Bose–Bose mixture on the four-dimensional hypercubic lattice at filling 1/2 + 1/2

Each site of the infinite four-dimensional hypercubic lattice holds any number of bosons a and b, with n = n_a + n_b. A site has 8 neighbours.
H = −Σ_⟨ij⟩ K_ij + Σ u_i, with K_ij = a_i†a_j + b_i†b_j + h.c. and u = 10n_a(n_a − 1) + 10n_b(n_b − 1) + 10n_a n_b.
Bound e, the lowest energy per site at mean density ⟨n_a⟩ = 1/2 and ⟨n_b⟩ = 1/2.

Bounds and percentage ranges are rounded outwards (lower ends down, upper ends up). Gaps and other percentages come from the printed numbers.

Anderson's bound writes H as a sum of overlapping cluster Hamiltonians h, each at least its lowest level. Single bonds need no chemical potential here. Each h conserves N = Σ n, so small N can be diagonalized (levels at or near the minimum are rounded down, to certified floors). For the tail of large N, h is bounded by a sum of one-site floors, since ±K_ij ≤ n_i + n_j, and minimizing over the composition gives u ≥ (15/2)n² − 10n.
A bond has h = −K₁₂ + (1/8)(u₁ + u₂). On |a, b⟩, |ab, 0⟩ (symmetrized) it is [0, −2; −2, 5/4]. For N = 0…4 the lowest levels, with their (N_a, N_b), are 0, −1 (1, 0), −1.4704 (1, 1), −0.926 (2, 1), 0.229 (2, 2). For whole n the floor is 0.9375n² − 2.25n ≥ 2n − 4.75 on each end, so h ≥ 2N − 9.5, which is at least 0.5 from N = 5 on. So e ≥ 4 × (−1.4704) ≥ −5.882.

Trial states bound e from above. The best Gutzwiller product of one-site states that was found has probabilities P(0), P(1), … ≈ 0.215, 0.585, 0.187, 0.013, <0.001, … with |⟨a⟩| = 0.63 and |⟨b⟩| = 0.63. From its unrounded amplitudes, on-site energy 2.9653 and hopping −6.4479 give e ≤ −3.482. Products of clusters of 2 sites, holding 1/8 of the bonds, give −3.494. Those of 3 sites, holding 1/6 of the bonds, give −3.498.

In the table, a cluster's bonds first have equal weights within a class, each with its share of its ends. Then each u, n_a, n_b and bond gets its own weight. The chemical potential is optimized for every entry. Sectors up to the listed N are certified one by one, on symmetric states, which hold the lowest level by Perron–Frobenius. Gaps from the reweighted bounds to −3.498 are relative to T = 6.45, the size of the hopping energy in the cluster product.
clusters | sites | N ≤ | states in the largest sector | e ≥ (equal) | e ≥ (reweighted) | gap | seconds
bonds | 2 | 18 | 50 | −5.882 | −5.882 | 37% | 0.4
pairs of adjacent bonds | 3 | 8 | 117 | −4.871 | −4.842 | 21% | 0.3
4-rings | 4 | 10 | 428 | −4.626 | −4.626 | 17% | 0.5

At the optimum the 4-site cluster has N = 4, and P(n) ≈ 0.194, 0.620, 0.179, 0.007, <0.001, …, against 0.214, 0.586, 0.187, 0.013, <0.001, … in the cluster product. Thus −4.626 ≤ e ≤ −3.498, and the Gutzwiller bound is too high by 0.24% to 18% of T.

With the hopping scaled by s, using reweighted 4-rings:
s | e ≥ | Gutzwiller e ≤
1/4 | −0.357 | 0.000
1/2 | −1.428 | −0.644
3/4 | −2.933 | −1.944
5/4 | −6.411 | −5.146
3/2 | −8.250 | −6.888
2 | −12.022 | −10.511
As e is concave in s, the true hopping energy at s = 1 is at least (−12.022 + 3.498)/1 = −8.524 and at most (−3.498 + 0.357)/0.75 = −4.188.